A sum of squares for two coupled anharmonic coordinates

(a) A particle in two dimensions has H = −∇² + V with V = 9y⁴ + xy²/2 + x²/2 + y²/4 (ħ²/2m = 1). E₀ is its lowest energy. Enclose E₀ between a sum of squares and a Gaussian.
(b) As in (a), with V = 9y⁴ + xy²/2 + x² + y²/4.
(c) As in (a), with V = 9y⁴ + xy²/2 + 9x² + y²/4.

Bounds are rounded outwards (lower ones down, upper ones up). Gaps and percentages come from the rounded numbers as printed.

(a) For any real vector field W, H = ΣAᵢ†Aᵢ + U with Aᵢ = ∂ᵢ + Wᵢ and U = V + div W − |W|². So E₀ ≥ min U.

W = (2x/3, 2y/3) has div W = 4/3 and |W|² = 4x²/9 + 4y²/9, so
  U = 9y⁴ + xy²/2 + x²/18 − 7y²/36 + 4/3
    = 9(y² + x/36 − 7/648)² + (7/144)(x + 1/18)² + 7769/5832
and E₀ ≥ 7769/5832 > 1.33.

W = (2x/3, 2y) has div W = 8/3 and |W|² = 4x²/9 + 4y², so
  U = 9y⁴ + xy²/2 + x²/18 − 15y²/4 + 8/3
    = 9(y² + x/36 − 5/24)² + (7/144)(x + 15/14)² + 373/168
and E₀ ≥ 373/168 > 2.22.

Upper bound. Let ψ² be Gaussian with variances (α, β) and mean (x₀, 0), so that its kinetic energy is 1/(4α) + 1/(4β). Here ⟨V⟩ = 27β² + x₀β/2 + x₀²/2 + α/2 + β/4. With α = 2/3, β = 1/6 and x₀ = 0, E₀ ≤ (3/8 + 3/2) + (3/4 + 1/3 + 1/24) = 3.

So 2.22 ≤ E₀ ≤ 3.00, a gap of 26% of the zero-point energy. Numerically (uncertified) E₀ ≈ 2.952. On the same scale the lower bounds 1.33 and 2.22 miss it by 55% and 25%, and the upper by 1.6%.

(b) W = (7x/8, 2y) has div W = 23/8 and |W|² = 49x²/64 + 4y², so
  U = 9y⁴ + xy²/2 + 15x²/64 − 15y²/4 + 23/8
    = 9(y² + x/36 − 2/9)² + (131/576)(x + 32/131)² + y²/4 + 2533/1048
and E₀ ≥ 2533/1048 > 2.416.

W = (19x/20 + 13/200, 21y/10) has div W = 61/20 and |W|² = 361x²/400 + 441y²/100 + 247x/2000 + 169/40000, so
  U = 9y⁴ + xy²/2 + 39x²/400 − 104y²/25 − 247x/2000 + 121831/40000
    = 9(y² + x/36 − 7/30)² + (163/1800)(x − 123/3260)² + y²/25 + 53321/20864
and E₀ ≥ 53321/20864 > 2.555.

Upper bound. Here ⟨V⟩ = 27β² + x₀β/2 + x₀² + α + β/4. With α = 1/2, β = 1/6 and x₀ = 0, E₀ ≤ (1/2 + 3/2) + (3/4 + 1/2 + 1/24) = 79/24 < 3.292.

So 2.555 ≤ E₀ ≤ 3.292, a gap of 23% of the zero-point energy. Numerically (uncertified) E₀ ≈ 3.2467. On the same scale the lower bounds 2.416 and 2.555 miss it by 26% and 21%, and the upper by 1.4%.

(c) W = (5x/2, 5y/2) has div W = 5 and |W|² = 25x²/4 + 25y²/4, so
  U = 9y⁴ + xy²/2 + 11x²/4 − 6y² + 5
    = 9(y² + x/36 − 1/3)² + (395/144)(x + 12/395)² + 1579/395
and E₀ ≥ 1579/395 > 3.997.

W = (35x/12, 13y/6) has div W = 61/12 and |W|² = 1225x²/144 + 169y²/36, so
  U = 9y⁴ + xy²/2 + 71x²/144 − 40y²/9 + 61/12
    = 9(y² + x/36 − 20/81)² + (35/72)(x + 8/63)² + 92401/20412
and E₀ ≥ 92401/20412 > 4.526.

Upper bound. Here ⟨V⟩ = 27β² + x₀β/2 + 9x₀² + 9α + β/4. With α = 1/6, β = 1/6 and x₀ = 0, E₀ ≤ (3/2 + 3/2) + (3/4 + 3/2 + 1/24) = 127/24 < 5.292.

So 4.526 ≤ E₀ ≤ 5.292, a gap of 15% of the zero-point energy. Numerically (uncertified) E₀ ≈ 5.2486. On the same scale the lower bounds 3.997 and 4.526 miss it by 24% and 14%, and the upper by 0.83%.